The order of the low levels of NeH⁹⁺ at R = 0.6 bohr

Two electrons move in the continuum around fixed nuclei: Ne and H are a distance R apart, where R = 0.6. In atomic units Ĥ = h₁ + h₂ + 1/r₁₂, with h = −∇²/2 − 10/r_Ne − 1/r_H. Energies omit the nuclear repulsion, 10/0.6 ≈ 16.667. The point group is C∞v, of whose rotations about the z axis only multiples of 45° are used to sort the states. Levels are numbered 1¹Σ⁺, 2¹Σ⁺, … in each sector. How much of their order can be proved?

Bounds are rounded outwards (lower ones down, upper ones up). Gaps come from the printed numbers.

The states of h below −5.4 are counted by the eigenvalues above 1 of its Birman–Schwinger kernel. Expanding that in 1300 Sturmians, with a bound on the rest, shows that eigenvalue number 15 is at most 0.858, so there are only 14: 6×σ + 3×π + δ. Gaussian orbitals |i⟩ approximate those, and 5×σ + 3×π + δ more allow for correlation. Bounds on their residuals prove h ≥ Σ eᵢ|i⟩⟨i| − 5.4(1 − P), where P projects on all 27. These are the main ones used below, with their radius about the centre of charge, their mean inverse distance from each kind of centre (which shows where they sit) and their e:

orbital | √⟨r²⟩ | ⟨1/r_Ne⟩ | ⟨1/r_H⟩ | e
1σ | 0.181 | 10.00 | 1.67 | −51.672
2σ | 0.543 | 2.52 | 2.62 | −14.967
1π | 0.537 | 2.54 | 1.45 | −13.929
3σ | 0.631 | 2.54 | 1.08 | −13.575
4σ | 1.0 | 1.32 | 1.72 | −7.118
2π | 1.1 | 1.21 | 1.24 | −6.736
5σ | 1.2 | 1.16 | 1.15 | −6.648

Without repulsion a configuration has its bare energy, the sum of its e. A state with an electron outside P is only known to lie above −51.672 − 5.4 = −57.072, a ceiling on every bound from these orbitals. Bazley's projection restores part of the repulsion: by Cauchy–Schwarz, 1/r₁₂ is at least the operator that is (Q r₁₂ Q)⁻¹ on a set Q of configurations and 0 elsewhere, so that replacement lowers every level. Here Q holds all 729 products, and the true Ĥ in the same space gives upper bounds (5.6 s). Each gap is relative to the level's distance below the one-electron ion at −51.668.

level | leading configuration (uncertified) | its bare energy | lower | upper | gap
1¹Σ⁺ | (1σ)² over 99% | −51.672 − 51.672 = −103.344 | −97.684 | −97.234 | 0.99%
1³Σ⁺ | 1σ 2σ 98% | −51.672 − 14.967 = −66.639 | −64.594 | −64.568 | 0.20%
2¹Σ⁺ | 1σ 2σ 98% | −51.672 − 14.967 = −66.639 | −64.327 | −64.239 | 0.70%
1³Π | 1σ 1π 99% | −51.672 − 13.929 = −65.601 | −63.404 | −63.376 | 0.24%
2³Σ⁺ | 1σ 3σ 98% | −51.672 − 13.575 = −65.247 | −63.264 | −63.240 | 0.21%
1¹Π | 1σ 1π 98% | −51.672 − 13.929 = −65.601 | −63.176 | −63.099 | 0.67%
3¹Σ⁺ | 1σ 3σ 98% | −51.672 − 13.575 = −65.247 | −62.988 | −62.903 | 0.76%
3³Σ⁺ | 1σ 4σ 97% | −51.672 − 7.118 = −58.790 | −57.605 | −57.532 | 1.2%
4¹Σ⁺ | 1σ 4σ 98% | −51.672 − 7.118 = −58.790 | −57.561 | −57.468 | 1.6%
4³Σ⁺ | 1σ 5σ 96% | −51.672 − 6.648 = −58.320 | −57.303 | −57.256 | 0.84%
2³Π | 1σ 2π 99% | −51.672 − 6.736 = −58.408 | −57.295 | −57.221 | 1.3%
2¹Π | 1σ 2π 99% | −51.672 − 6.736 = −58.408 | −57.279 | −57.198 | 1.5%
5¹Σ⁺ | 1σ 5σ 98% | −51.672 − 6.648 = −58.320 | −57.254 | −57.183 | 1.3%

The same calculation puts every other level at −57.098 or above, so exactly 5·1 + 2·2 + 4·3 + 2·6 = 33 states lie lower, counting each level's spin and spatial degeneracy. The proved order is 1¹Σ⁺ < 1³Σ⁺ < 2¹Σ⁺ < 1³Π < 2³Σ⁺ < 1¹Π < 3¹Σ⁺ < {3³Σ⁺, 4¹Σ⁺} < {4³Σ⁺, 2³Π, 2¹Π, 5¹Σ⁺}, with chains of overlapping enclosures in braces. Within braces, 4³Σ⁺ lies below 5¹Σ⁺. Repulsion puts 2³Σ⁺ below 1¹Π, although 1σ 3σ starts 0.354 above 1σ 1π.

Separate Temple–Lehmann bounds with correlated Gaussians narrow 1¹Σ⁺ to [−97.244553, −97.244511], 1³Σ⁺ to [−64.57520, −64.57262], 2¹Σ⁺ to [−64.24756, −64.24661], 1³Π to [−63.38226, −63.37991] and 3¹Σ⁺ to [−62.91118, −62.91023].

Where one configuration makes up at least half of both a triplet and a singlet of the same symmetry, the best of these enclosures test Hund's rule. The means are those of the pure configuration in each spin:

configuration | levels | ⟨r₁₂⟩ | ⟨1/r₁₂⟩ | singlet − triplet | lower level
1σ 2σ | 1³Σ⁺, 2¹Σ⁺ | 0.560, 0.538 | 2.14, 2.52 | [0.32506, 0.32859] | triplet
1σ 1π | 1³Π, 1¹Π | 0.529, 0.501 | 2.29, 2.64 | [0.20391, 0.28326] | triplet
1σ 3σ | 2³Σ⁺, 3¹Σ⁺ | 0.588, 0.572 | 2.04, 2.45 | [0.32882, 0.35377] | triplet
1σ 4σ | 3³Σ⁺, 4¹Σ⁺ | 0.979, 0.975 | 1.26, 1.33 | [−0.029, 0.137] | undecided
1σ 5σ | 4³Σ⁺, 5¹Σ⁺ | 1.17, 1.17 | 1.07, 1.15 | [0.002, 0.120] | triplet
1σ 2π | 2³Π, 2¹Π | 1.01, 1.01 | 1.19, 1.22 | [−0.058, 0.097] | undecided